The minimal polynomial of an Ising model with Dzyaloshinskii–Moriya terms on an open chain of three sites

Each site has a spin ½ with Pauli matrices X, Y, Z, and a string is a product of these. Without writing a matrix, find the lowest eigenvalue E₀ of
  (a) H = 3Z₁Z₂ + 3Z₂Z₃ + X₁Z₂ − Z₁X₂ + X₂Z₃ − Z₂X₃
  (b) H = 3Z₁Z₂ + 3Z₂Z₃ + 2X₁Z₂ − 2Z₁X₂ + 2X₂Z₃ − 2Z₂X₃

Bounds are rounded outwards (lower ones down, upper ones up). Percentages come from the rounded numbers as printed, and are rounded up.

(a) In H², only commuting pairs leave cross terms:
  2(3Z₁Z₂)(3Z₂Z₃) = 18Z₁Z₃
  2(3Z₁Z₂)(−Z₂X₃) = −6Z₁X₃
  2(3Z₂Z₃)(X₁Z₂) = 6X₁Z₃
  2(X₁Z₂)(−Z₁X₂) = −2Y₁Y₂
  2(X₁Z₂)(−Z₂X₃) = −2X₁X₃
  2(−Z₁X₂)(X₂Z₃) = −2Z₁Z₃
  2(X₂Z₃)(−Z₂X₃) = −2Y₂Y₃
Multiplying on,
  H² = 22 + 16Z₁Z₃ − 6Z₁X₃ + 6X₁Z₃ − 2Y₁Y₂ − 2X₁X₃ − 2Y₂Y₃
  H³ = 120Z₁Z₂ + 120Z₂Z₃ + 44X₁Z₂ − 8Z₁X₂ + 8X₂Z₃ − 44Z₂X₃ + 12X₂X₃ + 12X₁X₂
  H⁴ = 824 + 704Z₁Z₃ − 264Z₁X₃ + 264X₁Z₃ − 88Y₁Y₂ − 88X₁X₃ − 88Y₂Y₃

Try H⁴ = a + bH + cH² + dH³. Four of the coefficients require
  Z₁Z₃: 16c = 704
  X₂X₃: 12d = 0
  constant: a + 22c = 824
  Z₁Z₂: 3b + 120d = 0
The only solution is a = −144, b = 0, c = 44, d = 0, and it fits every string. No lower degree works, so the eigenvalues are exactly the roots of x⁴ − 44x² + 144. The largest x² is 22 + 2√85 ≈ 40.4391, so E₀ = −√(22 + 2√85).

For comparison, take these blocks side by side (unnormalized, with Z = 1 on ↑):
  |↑↑⟩ − 6|↓↑⟩ on sites 1 and 2, with ⟨X₂⟩ = ⟨Z₁X₂⟩ = 0, ⟨Z₂⟩ = 1, ⟨X₁Z₂⟩ = −12/37, ⟨Z₁Z₂⟩ = −35/37
  |↑⟩ + 6|↓⟩ on site 3, with ⟨X₃⟩ = 12/37, ⟨Z₃⟩ = −35/37
A term's mean is the product of its parts' means in the blocks. This gives ⟨H⟩ = 3·(−35/37) + 3·(−35/37) − 12/37 − 12/37 = −234/37 ≤ −6.3243. So −6.3592 ≤ E₀ ≤ −6.3591, and that state misses at most 0.55% of E₀.

(b) The cross terms are
  2(3Z₁Z₂)(3Z₂Z₃) = 18Z₁Z₃
  2(3Z₁Z₂)(−2Z₂X₃) = −12Z₁X₃
  2(3Z₂Z₃)(2X₁Z₂) = 12X₁Z₃
  2(2X₁Z₂)(−2Z₁X₂) = −8Y₁Y₂
  2(2X₁Z₂)(−2Z₂X₃) = −8X₁X₃
  2(−2Z₁X₂)(2X₂Z₃) = −8Z₁Z₃
  2(2X₂Z₃)(−2Z₂X₃) = −8Y₂Y₃
Multiplying on,
  H² = 34 + 10Z₁Z₃ − 12Z₁X₃ + 12X₁Z₃ − 8Y₁Y₂ − 8X₁X₃ − 8Y₂Y₃
  H³ = 156Z₁Z₂ + 156Z₂Z₃ + 136X₁Z₂ − 64Z₁X₂ + 64X₂Z₃ − 136Z₂X₃ + 48X₂X₃ + 48X₁X₂
  H⁴ = 1736 + 680Z₁Z₃ − 816Z₁X₃ + 816X₁Z₃ − 544Y₁Y₂ − 544X₁X₃ − 544Y₂Y₃

Try H⁴ = a + bH + cH² + dH³. Four of the coefficients require
  Z₁Z₃: 10c = 680
  X₂X₃: 48d = 0
  constant: a + 34c = 1736
  Z₁Z₂: 3b + 156d = 0
The only solution is a = −576, b = 0, c = 68, d = 0, which fits every string and gives x⁴ − 68x² + 576. The largest x² is 34 + 2√145 ≈ 58.0832, so E₀ = −√(34 + 2√145).

For comparison, take the state:
  3|↑↑↓⟩ − 7|↑↓↑⟩ + 4|↑↓↓⟩ − 4|↓↑↓⟩ − 2|↓↓↑⟩ + |↓↓↓⟩ on sites 1, 2 and 3, with ⟨X₁Z₂⟩ = −12/19, ⟨Z₁X₂⟩ = 32/95, ⟨Z₁Z₂⟩ = −67/95, ⟨X₂Z₃⟩ = −16/95, ⟨Z₂X₃⟩ = 12/19, ⟨Z₂Z₃⟩ = −61/95
This gives ⟨H⟩ = 3·(−67/95) + 3·(−61/95) + 2·(−12/19) − 2·(32/95) + 2·(−16/95) − 2·(12/19) = −144/19 ≤ −7.5789. So −7.6213 ≤ E₀ ≤ −7.6212, and that state misses at most 0.56% of E₀.